10 to 22 fermions held together by a power-law potential in one dimension

N identical fermions move in the one-dimensional continuum at zero total momentum, with H = Σpᵢ²/2m + Σv(rᵢⱼ) over all pairs and v(r) = r^(3/2). Units are ħ = m = 1. They have four spin states. Bound the bottom E of the spectrum when these hold 3 + 3 + 2 + 2, 4 + 4 + 4 + 3, 5 + 5 + 5 + 5 or 6 + 6 + 5 + 5 particles.

Bounds are rounded outwards (lower ones down, upper ones up), with each boson energy in the summary rounded up. Gaps come from the printed numbers.

Pairs. At zero total momentum H is the sum over pairs of ap² + v with a = 2/N (Hall–Post), so an even pair is above that operator's lowest even level, and an odd pair above its lowest odd one. Even pairs outnumber odd ones by at most Σ(column − row) over the Young diagram whose columns are the spin populations.
Stars. H is also half the sum, over each choice of a central particle, of the others moving independently around it in ap² + v with a = 1/(N − 1) (Lévy-Leblond). They must fill its levels by Pauli's rule. Let Fₙ be the sum of the lowest n, and F′ₙ the same for particles that must vanish at the centre, which see each odd level twice. A spin state with n particles then contributes [(N − n)Fₙ + nF′ₙ₋₁]/2.
Upper bounds come from determinants of oscillator orbitals, the lowest being exp(−r²/2s). With Q quanta, their internal kinetic energy is (Q + (1/2)(N − 1))/2s, and their potential energy is a sum of Talmi integrals Iₖ, the means of v in the densities r²ᵏ exp(−r²/2s). As v is concave in r², any tangent α + λr² lies above it, and that solvable problem bounds E from the same side (envelope theory).

N = 3 + 3 + 2 + 2. At a = 1/5 the even and odd levels are at least 0.502 and 1.358. The diagram gives 5, so at least 20 of the 45 pairs are odd, and E ≥ 25 × 0.502 + 20 × 1.358 ≥ 39.71. At a = 1/9 the lowest states are at or above 0.390, 1.056, 1.628 and 2.178, so E ≥ 7 F₃ + 3 F′₂ + 8 F₂ + 2 F′₁ = 7 × 3.074 + 3 × 2.112 + 8 × 1.446 + 2 × 1.056 ≥ 41.53. The determinant has Q = 8 and ⟨H⟩ = 6.25/s + (1409/64)I₀ + (253/16)I₁ − (33/32)I₂ + (105/16)I₃ + (105/64)I₄. At s = 0.264, I₀, I₁, … ≈ 0.3168, 0.7919, 1.188, 1.544, 1.875, so ⟨H⟩ ≈ 23.674 + 31.480 and E ≤ 55.16. The tangent at r = 0.827 has α ≈ 0.1880 and λ ≈ 0.8247, so E ≤ 45α + 12.5√(20λ) ≤ 59.23.

N = 4 + 4 + 4 + 3. At a = 2/15 the even and odd levels are at least 0.422 and 1.141. The diagram gives 0, so on average at least 52.5 of the 105 pairs are odd, and E ≥ 52.5 × 0.422 + 52.5 × 1.141 ≥ 82.0. At a = 1/14 the lowest states are at or above 0.323, 0.873, 1.347, 1.802 and 2.234, so E ≥ 16.5 F₄ + 6 F′₃ + 6 F₃ + 1.5 F′₂ = 16.5 × 4.345 + 6 × 3.548 + 6 × 2.543 + 1.5 × 1.746 ≥ 110.8. The determinant has Q = 21 and ⟨H⟩ ≈ 14/s + 262.1 s^(3/4). At s = 0.221, ⟨H⟩ ≈ 63.35 + 84.48 and E ≤ 147.9. The tangent at r = 0.907 has α ≈ 0.2159 and λ ≈ 0.7875, so E ≤ 105α + 28√(30λ) ≤ 158.8.

N = 5 + 5 + 5 + 5. At a = 1/10 the even and odd levels are at least 0.373 and 1.009. The diagram gives −10, so at least 100 of the 190 pairs are odd, and E ≥ 90 × 0.373 + 100 × 1.009 ≥ 134.4. At a = 1/19 the lowest states are at or above 0.283, 0.766, 1.182, 1.581, 1.959 and 2.329, so E ≥ 30 F₅ + 10 F′₄ = 30 × 5.771 + 10 × 4.694 ≥ 220.0. The determinant has Q = 40 and ⟨H⟩ ≈ 24.75/s + 577.73 s^(3/4). At s = 0.195, ⟨H⟩ ≈ 126.92 + 169.53 and E ≤ 296.5. The tangent at r = 0.973 has α ≈ 0.2399 and λ ≈ 0.7603, so E ≤ 190α + 49.5√(40λ) ≤ 318.6.

N = 6 + 6 + 5 + 5. At a = 1/11 the even and odd levels are at least 0.3582 and 0.9690. The diagram gives −19, so at least 125 of the 231 pairs are odd, and E ≥ 106 × 0.3582 + 125 × 0.9690 ≥ 159.0. At a = 1/21 the lowest states are at or above 0.2715, 0.7345, 1.1329, 1.5149, 1.8776, 2.2313 and 2.5741, so E ≥ 16 F₆ + 6 F′₅ + 17 F₅ + 5 F′₄ = 16 × 7.7627 + 6 × 6.7301 + 17 × 5.5314 + 5 × 4.4988 ≥ 281.1. The determinant has Q = 50 and ⟨H⟩ ≈ 30.25/s + 756.93 s^(3/4). At s = 0.187, ⟨H⟩ ≈ 161.76 + 215.25 and E ≤ 377.1. The tangent at r = 1 has α ≈ 0.2500 and λ ≈ 0.7500, so E ≤ 231α + 60.5√(44λ) ≤ 405.3.

Summary. The first bound puts every pair in the even level. The gap is between the best lower bound and the upper one, relative to the trial state's kinetic energy.
N | no Pauli rule | parity | stars | upper bound | gap
3 + 3 + 2 + 2 | 22.59 | 39.71 | 41.53 | 55.16 | 58% (stars)
4 + 4 + 4 + 3 | 44.3 | 82.0 | 110.8 | 147.9 | 59% (stars)
5 + 5 + 5 + 5 | 70.8 | 134.4 | 220.0 | 296.5 | 60% (stars)
6 + 6 + 5 + 5 | 82.7 | 159.0 | 281.1 | 377.1 | 59% (stars)
Subtracting the energy of a Gaussian state of as many bosons proves that antisymmetry costs at least 41.53 − 22.64 = 18.89 for N = 10, 110.8 − 44.4 = 66.4 for N = 15, 220.0 − 71.1 = 148.9 for N = 20 and 281.1 − 82.9 = 198.2 for N = 22.